Weighted clusters for the spin-1/2 Heisenberg model on a bond-depleted simple cubic lattice, J = (1, 0.6, 1)

Spins 1/2 sit on an infinite simple cubic lattice with 4/9 of its bonds removed. Its 3D cell has three sites (A1, A2, B), and A1(1,0,0) is A1 shifted by (1,0,0) cells. Each cell's five bonds form three symmetry classes:
class 1, J₁ = 1: A1–A1(1,0,0), A2–A2(0,1,0) (making chains)
class 2, J₂ = 0.6: A1–B(0,0,1), A2–B (making three-site paths)
class 3, J₃ = 1: A1–A2 (making dimers)
H = Σ J Sᵢ·Sⱼ counts each bond once, with ħ = 1. Bound the ground-state energy per site, e.

Bounds are rounded outwards (lower ones down, upper ones up). Unless stated otherwise, gaps and percentages come from the printed numbers.

Let c₁, c₂, c₃ be the means of ⟨S·S⟩ over each class. Then e = (2/3)c₁ + 0.4 c₂ + (1/3)c₃. Adding angular momenta shows 2c₂ ≥ −1 on a two-arm star (B, A2, A1(0,0,−1)) and 2c₁ + c₂ + c₃ ≥ −3/2 on a four-arm star (A1, A2, A1(1,0,0), A1(−1,0,0), B(0,0,1)). Multiplying by 1/30 and 1/3 and summing gives e ≥ −0.5334.

Any state bounds e from above. These repeat a unit along the given cell vectors, perhaps with commuting or disjoint gates on top, so that interval arithmetic can evaluate them on the infinite lattice.
optimized unit | repeated by | e ≤
six unentangled spins | (1,1,0) (1,0,−1) (1,−1,0) | −0.35 + 10⁻⁶
six spins with 10 commuting gates exp(−iθSᶻSᶻ), one a bond, in local axes | (1,1,0) (1,0,−1) (1,−1,0) | −0.4563
one 12-site cluster | (2,0,0) (1,0,−1) (0,2,0) | −0.4259
one 12-site cluster joined by one 4-site, two 3-site and one 2-site gate | (2,0,0) (1,0,−1) (0,2,0) | −0.4649

For Anderson's cluster bound, spread one cell's total couplings, 2 for c₁, 1.2 for c₂ and 1 for c₃, over the matching terms in a cluster, to make an operator W. Averaged over its symmetry copies, ⟨W⟩ = 3e in the ground state, so e ≥ λ/3 for its lowest eigenvalue λ. The weights can be tuned, and other terms added with weights that cancel over equivalent places, since neither changes that average. These are six of 50 clusters tried with tuned weights, each the best trade-off of bound and simplicity in its size range, except V, picked as a weaker contrast:
I, A1 with its four neighbours and one further site: A1, A2, B(0,0,1), A2(0,0,1), A1(1,0,0), A1(−1,0,0)
II, B with its two neighbours and five further sites: B, A1(0,0,−1), A2, A1, A1(1,0,−1), A1(−1,0,−1), A2(0,1,0), A2(0,−1,0)
III, B with its two neighbours and six further sites: B, A2, A1(0,0,−1), A1, A2(0,0,−1), A2(0,1,0), A2(0,−1,0), A1(1,0,−1), A1(−1,0,−1)
IV, A1 with its four neighbours and eight further sites: A1, A2, B(0,0,1), A2(0,0,1), B, A1(1,0,0), A1(−1,0,0), A2(0,1,0), A2(0,−1,0), A2(1,0,0), A2(−1,0,0), B(1,0,1), B(−1,0,1)
V, B with its two neighbours and ten further sites: B, A2, A1(0,0,−1), A1, A2(0,0,−1), A2(0,1,0), A2(0,−1,0), A1(1,0,−1), A1(−1,0,−1), A1(0,1,0), A1(0,−1,0), A2(1,0,−1), A2(−1,0,−1)
VI, a class-2 bond with its four neighbours and ten further sites: A1, B(0,0,1), A2, A2(0,0,1), A1(0,0,1), B, A1(1,0,0), A1(−1,0,0), B(1,0,1), B(−1,0,1), A2(0,1,0), A2(0,−1,0), A2(0,1,1), A2(0,−1,1), A2(1,0,0), A2(−1,0,0)

The table has certified lower bounds on e, with the number of free weights in brackets. The gap is from a row's best bound to the best trial state's energy, relative to that energy's magnitude, 0.4649.
cluster | sites | bonds by class | equal weights | tuned weights | added pair terms | added four-site terms | gap | seconds
I | 6 | 2+2+1 | −0.5815 | −0.5260 (1) | none free | none free | 13% | <0.1
II | 8 | 4+2+1 | −0.5544 | −0.5236 (2) | −0.5187 (5) | −0.5186 (23) | 12% | 0.2
III | 9 | 4+2+2 | −0.5176 | none free | none free | none free | 11% | <0.1
IV | 13 | 4+5+3 | −0.5537 | −0.5076 (5) | −0.4980 (15) | not run | 7.1% | 1
V | 13 | 4+2+6 | −0.5512 | −0.5169 (1) | −0.5129 (2) | none free | 10% | 0.6
VI | 16 | 6+5+4 | −0.5365 | −0.5071 (7) | −0.4971 (28) | not run | 6.9% | 29
On VI, tuned weights close 41% of the gap from −0.5365 and added pair terms 14%.

Number the sites of IV from 1 to 13. Each row's terms share its weight evenly.
for | terms | equal weight | mean in a ground state of that W | tuned weight
c₁ | 1–6, 1–7 | 1 | −0.384 | 1.38
c₁ | 2–8, 2–9 | 1 | −0.464 | 0.62
c₂ | 1–3 | 0.24 | −0.195 | 0.61
c₂ | 2–5 | 0.24 | −0.255 | 0.29
c₂ | 3–4 | 0.24 | −0.686 | 0.08
c₂ | 6–12, 7–13 | 0.48 | −0.340 | 0.22
c₃ | 1–2 | 1/3 | −0.194 | 0.81
c₃ | 6–10, 7–11 | 2/3 | −0.470 | 0.19
Equal weights let c₂ be −0.686 on 3–4 but −0.195 on the equivalent 1–3. Tuning gives these two terms the weights 0.080 and 0.61, and both means become −0.366 in a mixture of the tuned W's lowest states. For total Sᶻ = 1/2, 3/2, 5/2, 7/2, 9/2, W's lowest levels are −1.5225, −1.5225, −1.5225, −1.3797, −1.1899, and no other sector goes below the least of them. With these rounded weights, interval Cholesky factorization proves W ≥ −1.5226, so e ≥ −0.5076.

That optimum still tells apart operators that the lattice makes equivalent. Added terms equalize the sets (a), (b) and (c) in turn, each the best of up to four tried, using six of the ten further free weights.
set | added terms | mean just before its turn | weight
(a) | S·S on 1–12, 1–13 | 0.190 | −0.607
(a) | S·S on 3–6, 3–7 | 0.233 | 0.384
(a) | S·S on 5–8, 5–9 | 0.250 | 0.223
(b) | S·S on 1–8, 1–9 | 0.206 | −0.006
(b) | S·S on 1–10, 1–11 | 0.177 | −0.313
(b) | S·S on 2–6, 2–7 | 0.205 | 0.319
(c) | S·S on 1–5 | 0.204 | −0.126
(c) | S·S on 2–3 | 0.207 | −0.07
(c) | S·S on 10–12, 11–13 | 0.244 | 0.196
The eight earlier weights are now 1.455, 0.545, 0.775, 0.269, 0.087, 0.069, 0.91, 0.09. With this rounding, W ≥ −1.4947, so e ≥ −0.4983, a gain of 0.0093. With unrounded weights, the three steps bring 66%, 13% and 21% of the gain. The table's −0.4980 comes from a separate certificate, with all 15 free weights tuned to seven decimals.

The best lower bound is the table's entry for VI with added pair terms, whose certificate isn't printed. So −0.4971 ≤ e ≤ −0.4649, which is 0.1149 to 0.1471 below the unentangled state's −0.35. Quantum Monte Carlo on 1200 sites at temperature 1/40 gives an uncertified −0.4683 ± 0.0001, 89% of the way from the lower bound to the upper.
uncertified mean | optimum of cluster VI | best trial state | difference × coefficient in e
c₁ | −0.3649 | −0.3276 | 0.0249
c₂ | −0.3662 | −0.3418 | 0.0098
c₃ | −0.3220 | −0.3294 | −0.0025
The last column adds up to 0.0322, which is cluster VI's gap.

Retuning cluster IV, without added terms, at other values of J₂ gives these bounds, beside its uncertified means:
J₂ | e ≥ | c₁ | c₂ | c₃
0 | −0.4052 | −0.43 | 0.001 | −0.35
0.2 | −0.4276 | −0.42 | −0.22 | −0.36
0.4 | −0.4628 | −0.40 | −0.30 | −0.34
0.8 | −0.5597 | −0.36 | −0.41 | −0.31
1 | −0.6169 | −0.34 | −0.44 | −0.29
1.4 | −0.7397 | −0.32 | −0.47 | −0.27
Used as a trial state at another J₂, the original ground state has energy e + ((2/3)c₂)(J₂ − 0.6), which can't be below that row's bound. Since e ≤ −0.4649, J₂ = 1.4 gives c₂ ≥ (−0.7397 + 0.4649)/(8/15) ≥ −0.516 and J₂ = 0 gives c₂ ≤ (−0.4052 + 0.4649)/(−0.4) ≤ −0.149.